Effective mass along ∇x from the ground state's density, in a hexagonal lattice with space group P6/m

In the infinite continuum, H = −∇² + (∇²√ρ)/√ρ has ground state √ρ, where

ρ = 1 + 0.2 C₁ + 0.15 C₂
C₁ = [cos x + cos y + cos(x − y)] cos z
C₂ = cos(3x − y) + cos(2x − 3y) + cos(x + 2y)

The coordinates are the phases of the reciprocal basis vectors, in which ∇² = ∂x² + ∂x∂y + ∂y² + 0.5∂z². For small k along ∇x the lowest band is φ|k|². Bound φ = m/m*, which is also a mean-field condensate's superfluid fraction at this density.

Bounds and percentage ranges are rounded outwards (lower limits down, upper ones up). Percentages come from the printed numbers.

For periodic u, the state √ρ exp(iκ(x + u)) has energy κ²J, where J = ⟨ρ|∇(x + u)|²⟩ is a mean over the cell. The best u is exact to order κ², so φ = min J. Subdivision and a term-by-term estimate prove 0.43 ≤ ρ ≤ 2.05, so φ ≥ 0.43. By Cauchy–Schwarz, any conserved current also gives a lower bound. A uniform one gives φ ≥ 1/⟨1/ρ⟩ ≥ 0.93. At fixed x, ρ averages to 1, so no u(x) improves on φ ≤ 1.

Any u has a residual r = ∇·ρ∇(x + u), and correcting it would lower J by exactly ⟨r (−∇·ρ∇)⁻¹ r⟩. Replacing ρ there by its extremes puts the minimum between J − R/0.43 and J − R/2.05, where R = ⟨r (−∇²)⁻¹ r⟩. These 35 waves are needed, with −∇²f = tf:

wave | t | mean square
f₁ = sin x cos z | 1.5 | 1/4
f₂ = sin(x − y) cos z | 1.5 | 1/4
f₃ = sin y cos z | 1.5 | 1/4
f₄ = sin(3x − y) | 7 | 1/2
f₅ = sin(2x − 3y) | 7 | 1/2
f₆ = sin(x + 2y) | 7 | 1/2
f₇ = sin(x − y) | 1 | 1/2
f₈ = sin y | 1 | 1/2
f₉ = sin(2x − y) | 3 | 1/2
f₁₀ = sin(x + y) | 3 | 1/2
f₁₁ = sin(x − y) cos 2z | 3 | 1/4
f₁₂ = sin y cos 2z | 3 | 1/4
f₁₃ = sin(2x − y) cos z | 3.5 | 1/4
f₁₄ = sin(x + y) cos z | 3.5 | 1/4
f₁₅ = sin 2x | 4 | 1/2
f₁₆ = sin 2x cos z | 4.5 | 1/4
f₁₇ = sin 2y cos z | 4.5 | 1/4
f₁₈ = sin(2x − y) cos 2z | 5 | 1/4
f₁₉ = sin(x + y) cos 2z | 5 | 1/4
f₂₀ = sin 2x cos 2z | 6 | 1/4
f₂₁ = sin(3x − 2y) cos z | 7.5 | 1/4
f₂₂ = sin(2x + y) cos z | 7.5 | 1/4
f₂₃ = sin(x − 3y) cos z | 7.5 | 1/4
f₂₄ = sin 3x cos z | 9.5 | 1/4
f₂₅ = sin(3x − 3y) cos z | 9.5 | 1/4
f₂₆ = sin 3y cos z | 9.5 | 1/4
f₂₇ = sin(4x − 2y) cos z | 12.5 | 1/4
f₂₈ = sin(2x + 2y) cos z | 12.5 | 1/4
f₂₉ = sin(4x − y) cos z | 13.5 | 1/4
f₃₀ = sin(x + 3y) cos z | 13.5 | 1/4
f₃₁ = sin(5x − 4y) | 21 | 1/2
f₃₂ = sin(4x + y) | 21 | 1/2
f₃₃ = sin(x − 5y) | 21 | 1/2
f₃₄ = sin(6x − 2y) | 28 | 1/2
f₃₅ = sin(2x + 4y) | 28 | 1/2

∇x·∇C₁ = −f₁ − 0.5 f₂ − 0.5 f₃ and ∇x·∇C₂ = −2.5 f₄ − 0.5 f₅ − 2 f₆. So u = 0 has r = −0.2 f₁ − 0.1 f₂ − 0.1 f₃ − 0.375 f₄ − 0.075 f₅ − 0.3 f₆ and R = 0.2²×(1/4)/1.5 + 0.1²×(1/4)/1.5 + 0.1²×(1/4)/1.5 + 0.375²×(1/2)/7 + 0.075²×(1/2)/7 + 0.3²×(1/2)/7 ≈ 0.02688, giving 0.937 ≤ φ ≤ 0.987. Next vary u in f₁, f₄ and f₆.

−∇·(C₁∇f₁) = (1/8) f₇ + (1/8) f₈ + (3/8) f₉ + (3/8) f₁₀ + (3/8) f₁₁ + (3/8) f₁₂ + (1/2) f₁₅ + (5/8) f₁₈ + (5/8) f₁₉ + (3/4) f₂₀
−∇·(C₂∇f₁) = (1/2) f₁₃ + (1/4) f₁₇ − (1/2) f₂₃ + f₂₅ + (7/4) f₂₈ + 2 f₂₉
−∇·(C₁∇f₄) = (9/4) f₁₃ + (5/2) f₁₆ + (13/4) f₂₁ + (15/4) f₂₄ + (9/2) f₂₇ + (19/4) f₂₉
−∇·(C₂∇f₄) = (7/4) f₅ + (7/4) f₆ + (21/4) f₃₁ + (21/4) f₃₂ + 7 f₃₄
−∇·(C₁∇f₆) = (9/4) f₁₄ + (5/2) f₁₇ + (13/4) f₂₂ + (15/4) f₂₆ + (9/2) f₂₈ + (19/4) f₃₀
−∇·(C₂∇f₆) = (7/4) f₄ − (7/4) f₅ + (21/4) f₃₂ − (21/4) f₃₃ + 7 f₃₅

With coefficients c₁, c₄ and c₆, J = 1 + 0.1 c₁ + 0.375 c₄ + 0.3 c₆ + 0.375 c₁² + 3.5 c₄² + 0.2625 c₄c₆ + 3.5 c₆². Near its minimum, u = −0.13 f₁ − 0.05 f₄ − 0.04 f₆ has J ≈ 0.97746 and
r = −0.005 f₁ − 0.1 f₂ − 0.1 f₃ − 0.0145 f₄ − 0.072375 f₅ − 0.006875 f₆ + 0.00325 f₇ + 0.00325 f₈ + 0.00975 f₉ + 0.00975 f₁₀ + 0.00975 f₁₁ + 0.00975 f₁₂ + 0.03225 f₁₃ + 0.018 f₁₄ + 0.013 f₁₅ + 0.025 f₁₆ + 0.024875 f₁₇ + 0.01625 f₁₈ + 0.01625 f₁₉ + 0.0195 f₂₀ + 0.0325 f₂₁ + 0.026 f₂₂ − 0.00975 f₂₃ + 0.0375 f₂₄ + 0.0195 f₂₅ + 0.03 f₂₆ + 0.045 f₂₇ + 0.070125 f₂₈ + 0.0865 f₂₉ + 0.038 f₃₀ + 0.039375 f₃₁ + 0.070875 f₃₂ − 0.0315 f₃₃ + 0.0525 f₃₄ + 0.042 f₃₅.
Then R ≈ 0.004715 (its largest parts being 35% from f₂, 35% from f₃ and 7.9% from f₅), so 0.9664 ≤ φ ≤ 0.9752. The best u has the symmetry of ∇x·∇ρ, and all such waves up to a cutoff give:

symmetrized waves in u | J ≤ | φ ≥ | φ ≤ | width/(1 − φ) | time
36 with t ≤ 7 | 0.9734 | 0.9713 | 0.9730 | 6.2% | 2 ms
81 with t ≤ 12 | 0.9733 | 0.9715 | 0.9729 | 5.1% | 2 ms
192 with t ≤ 21 | 0.97254 | 0.97231 | 0.97250 | 0.69% | 4 ms
309 with t ≤ 30 | 0.972458 | 0.972402 | 0.972447 | 0.16% | 8 ms

So 1.028333 ≤ m*/m ≤ 1.028382. Second order in ρ − 1 gives 1 − 0.02688, which is provably too high, by 2.4% to 2.7% of 1 − φ. Along ∇z, φ lies in [0.9896, 0.9897], so that direction is lighter.

Changing the modulation gives:

ρ | second order | certified φ
1 + 0.1 C₁ + 0.075 C₂ | 0.9933 | [0.9932, 0.9933]
1 − 0.1 C₁ − 0.075 C₂ | 0.9933 | [0.9931, 0.9932]
1 + 0.15 C₂ | 0.9831 | [0.9834, 0.9835]
1 + 0.2 C₁ | 0.9900 | [0.9897, 0.9898]